Is there a gap in a chain of 3 species with biased exchange?

Each site of an infinite chain has the states |0⟩, |1⟩, |2⟩, and H = Σhᵢ, where hᵢ acts on 2 consecutive sites as 2P₁ + P₂ + 2P₃ + (1/4)P₄, with orthogonal projectors on
P₁: |01⟩ − 3|10⟩
P₂: |02⟩ − 3|20⟩
P₃: 3|12⟩ − |21⟩
P₄: the span of |11⟩, |22⟩
Bound Δ, the infimum of the positive spectrum over all finite defects and domain walls between zero-energy states.

All bounds are rounded outwards (lower ones down, upper ones up). The percentage width comes from the printed bounds, as does the percentage after “at least”, which is rounded down.

The moves conserve the counts N(1) and N(2). Up to period 3, the repeating pattern on which no term acts is 0.

Upper bounds. H maps a finite defect in such patterns only to other shapes and positions of it, and any positive level among these is at least Δ (z is the Bloch phase per step, tried at ±1). A search of hundreds of defects for low levels gave these examples:
- …000 1 000… only hops, in steps of 1. On it 5H = 10 − 3z − 3z⁻¹. At z = 1 this is 4/5.
- …000 2 000… only hops, in steps of 1. On it 10H = 10 − 3z − 3z⁻¹. At z = 1 this is 2/5.

On 3 sites, h₁+h₂ splits the strings on which it acts into connected classes:
001 010 100: [[1,−3,0], [−3,10,−3], [0,−3,9]]/5, eigenvalues 0, 7/5, 13/5
002 020 200: [[1,−3,0], [−3,10,−3], [0,−3,9]]/10, eigenvalues 0, 7/10, 13/10
011 101 110 (and 2 more with this spectrum): [[9,−12,0], [−12,40,−12], [0,−12,41]]/20, characteristic polynomial 400x³ − 1800x² + 2081x − 378, eigenvalues 0.222, 1.57, 2.71
012 021 102 120 201 210: [[20,−6,−6,0,0,0], [−6,3,0,0,−3,0], [−6,0,19,−3,0,0], [0,0,−3,27,0,−6], [0,−3,0,0,11,−6], [0,0,0,−6,−6,20]]/10, characteristic polynomial x(5x − 7)(x − 2)(5x − 13)(25x² − 100x + 66), eigenvalues 0, (10 − √34)/5, 7/5, 2, 13/5, …
022 202 220: [[7,−6,0], [−6,20,−6], [0,−6,23]]/20, characteristic polynomial 400x³ − 1000x² + 689x − 107, eigenvalues 0.219, 0.863, 1.42
111 (and 1 more with this spectrum): 1/2

A short certificate, checked exactly, is M = {h₁,h₂} + ΣᵢΣ_P aᵢ(P) g(P) Pᵢ ≥ 0, where h = Σg(P) P:
projector | g | a₁, a₂ | g − Σa
P₁ | 2 | 1.2, 0.67 | 0.13
P₂ | 1 | 0.6, 0.27 | 0.13
P₃ | 2 | 1, 0.87 | 0.13
P₄ | 1/4 | 0.06, 0.06 | 0.13
The anticommutators have total weight 1 at distance 1, as in H², and farther terms commute and have products ≥ 0. So the translates of M add up to at most H² − 0.13H, and Δ ≥ 0.13.

Lower bounds. Let εₘ be the least nonzero level of m consecutive terms with open ends. Terms more than 1 apart commute, so their products are ≥ 0, and ‖h‖ ≤ 2. Squaring the block and adding its translates, as Knabe did, then gives Δ ≥ (mεₘ − 2)/(m − 1), which no length below makes positive. More flexibly, a semidefinite program makes Σᵢⱼhᵢhⱼ/(m − |i − j|) − γΣhᵢ/m + Y⊗1 − 1⊗Y ≥ 0 on the block, where Y acts on the excited states of m − 1 terms, within each class of strings that they connect. Over all translates Y cancels and only distant products are missing, so H² ≥ γH and Δ ≥ γ.
m | largest matrix | εₘ ≥ | in the class of | unknowns in Y | γ | seconds
2 | 6 | 0.2185 | 022 | 5 | 0.183 | 0.04
3 | 12 | 0.1955 | 0122 | 47 | 0.399999 | 0.07
4 | 30 | 0.1909 | 00122 | – | not run | 0.03
5 | 90 | 0.1901 | 000122 | – | not run | 0.06
6 | 210 | 0.1899 | 0000122 | – | not run | 0.2

What mattered at m = 3. Each version of that inequality is limited by a worst block state (uncertified), whose products at distance 0, 1, … add up to about the best γ, in units of its energy. With Y = 0 it has 8, 87, 5% of its energy on successive terms, whereas Y forces equal shares.
version | % of its energy in the leading parts of h | products by distance | γ
Y = 0 | P₄: 91, P₂: 6, P₃: 3, the rest: <1 | 0.348, −0.213, 0.001 | 0.135
no products beyond distance 1 | P₂: 100 | 1.000, −0.600 | 0.399999
full | P₂: 100 | 1.000, −0.600, ≈0 | 0.399999

So 0.399999 ≤ Δ ≤ 2/5, a width of under 0.001% of the upper bound. The level ε₆ ≤ 0.1900, with ≈0, <1, 1, 6, 90, 3% of its energy on successive terms, lies at least 52% below Δ: the ends put it inside the bulk gap.